Anharmonic zero-point energy of chlorostibine

In dimensionless normal coordinates q ∈ ℝ⁶, without rotational and Coriolis terms, model chlorostibine (SMILES [Cl][SbH2]) by H = Σωᵢ(pᵢ² + qᵢ²)/2 + V₃ + V₄ + 1.5Σqᵢ⁶, with pᵢ = −i∂ᵢ. In cm⁻¹, ω₁ = 1921 (Sb–H stretch), ω₂ = 1915 (Sb–H stretch), ω₃ = 840 (bend), ω₄ = 629 (bend), ω₅ = 605 (bend) and ω₆ = 348 (Sb–Cl stretch), and

V₃ = −378q₁²q₂ − 237q₁q₄q₅ + 25q₁q₅q₆ − 127q₂³ + 48q₂q₃² + 114q₂q₄² − 30q₂q₄q₆ + 125q₂q₅² + 18q₃q₅² − 9.2q₄³ − 17(q₄²q₆ + q₅²q₆) − 32q₄q₅² − 15q₆³,
V₄ = 11(q₁⁴ + q₂⁴) + 66q₁²q₂² − 32q₁²q₃² − 36q₁²q₄² − 37q₁²q₅² − 0.38q₁²q₆² + 145q₁q₂q₄q₅ − 25q₂²q₃² − 33q₂²q₄² − 39q₂²q₅² + 0.62q₂²q₆² + 0.43q₃⁴ + 3.2q₃²q₄² + 1.6q₃²q₅² + 4.4q₄⁴ + 28q₄²q₅² + 0.83q₄²q₆² + 5.5q₅⁴ + 0.85q₆⁴.

These are the leading terms, rounded, of a fit to B3LYP/def2-TZVPP gradients, and the sextic wall is added by hand. Bound the lowest eigenvalue E. All claims are about this model, not about experiment.

Bounds, including any figure marked "at least", are rounded outwards (lower ones down, upper ones up), and the threshold for t is rounded up. Widths and percentages come from the printed numbers.

The wall is needed. Without it, the potential along q = t(0, 1, 1, 0, 0, 0) is 1377.5t² − 79t³ − 13.57t⁴, negative beyond t = 7.58, so a wave packet moved out there has arbitrarily low energy.

The harmonic ground state has energy 3129, plus ¾(22 + 0.43 + 4.4 + 5.5 + 0.85) + ¼(66 − 32 − 36 − 37 − 0.38 − 25 − 33 − 39 + 0.62 + 3.2 + 1.6 + 28 + 0.83) = −0.6475 from V₄ and 16.875 from the wall. So E ≤ 3145.2275. At second order, V₃'s mean slopes lower this by 236²/3830 + 9²/1680 + 29.8²/1258 + 39.5²/696 = 17.54, and its three-quantum states by 13.50 (6.20 from q₁²q₂). The result, 3114.19, is no bound.

For polynomials Wᵢ(q), ‖(∂ᵢ + Wᵢ)ψ‖² ≥ 0 says that pᵢ² ≥ ∂ᵢWᵢ − Wᵢ². So E ≥ L if the potential plus Σωᵢ(∂ᵢWᵢ − Wᵢ²)/2 − L is a sum of squares. A semidefinite program finds W and Gram matrices of sizes 50 and 34, which are then made exact and checked. The slack is the distance from L to the best upper bound, 3115.02, relative to the 30.2 by which the harmonic state lies above that.

terms in Wᵢ | coefficients | L | slack | time
linear | 24 | 1439.1 | 5550% | 1.1 s
linear, and qᵢ², qᵢ³ | 34 | 2047.7 | 3530% | 1.1 s
any quadratic (without qᵢ³) | 92 | 2074.9 | 3440% | 1.3 s
cubic in qᵢ and one other mode | 132 | 3004.5 | 366% | 1.4 s
any cubic | 268 | 3104.5 | 35% | 3.2 s

Ritz's method gives E ≤ 3127.85 with up to 2 quanta (28 states), 3115.22 with up to 4 quanta (210 states), 3115.06 with up to 6 quanta (924 states) and 3115.02 with up to 10 quanta (8008 states).

The last certificate's largest terms are

W₁ ≈ 0.995q₁ − 0.132q₁q₂ − 0.063q₄q₅ + 0.02q₂q₄q₅
W₂ ≈ 0.993q₂ − 0.095 − 0.065q₂² − 0.06q₁²
W₃ ≈ 1.002q₃ + 0.034q₂q₃ − 0.027q₁²q₃ − 0.018q₂²q₃
W₄ ≈ 0.993q₄ − 0.09q₁q₅ + 0.089q₂q₄ + 0.041q₁q₂q₅
W₅ ≈ 0.988q₅ + 0.103q₂q₅ − 0.095q₁q₄ + 0.042q₁q₂q₄
W₆ ≈ 1.012q₆ − 0.077 − 0.04q₆² + 0.014q₆³

To first order, −378q₁²q₂ calls for 2·(−378)/5757 = −0.13 as the coefficient of q₁q₂ in W₁; the optimum has −0.13. The dual program is a relaxation: it minimizes the energy over moments of q that obey just these inequalities. The next table gives the fall in L when one Wᵢ alone is kept linear, and uncertified moments for linear W / cubic W / the best Ritz state.

mode | loss | ⟨q⟩ | ⟨q²⟩ | ⟨q⁴⟩
1 (1921) | 220 | 0 | 1.188 / 0.519 / 0.513 | 14.98 / 0.77 / 0.79
2 (1915) | 210 | −0.192 / 0.123 / 0.120 | 1.175 / 0.534 / 0.526 | 14.60 / 0.81 / 0.84
3 (840) | 2.4 | −0.133 / −0.011 / −0.011 | 0.955 / 0.508 / 0.503 | 9.39 / 0.78 / 0.75
4 (629) | 8.0 | 0.198 / 0.047 / 0.045 | 1.703 / 0.503 / 0.496 | 29.99 / 0.78 / 0.73
5 (605) | 7.4 | 0 | 1.760 / 0.502 / 0.495 | 32.09 / 0.79 / 0.72
6 (348) | 6.0 | 0.022 / 0.106 / 0.100 | 0.543 / 0.502 / 0.493 | 2.46 / 0.76 / 0.72

Of the first row's slack, the second row (one-mode terms) removes 36%, and the fourth (those and pairs of modes) 93%. For this model of chlorostibine, 3104.5 ≤ E ≤ 3115.02, a width of 0.34% of E. The harmonic value 3129 is too high by at least 13, and the second-order one is not excluded. With the wall raised from 1.5, the same methods give [3126, 3147] (width 21) at 4.5 and [3189, 3233] (width 44) at 15.

Gaps and ratios use the printed bounds unless stated. Intermediate decimals and uncertified values are each rounded from full precision. The final lower bound is the row 'any cubic', and needs its whole certificate, not just the terms printed.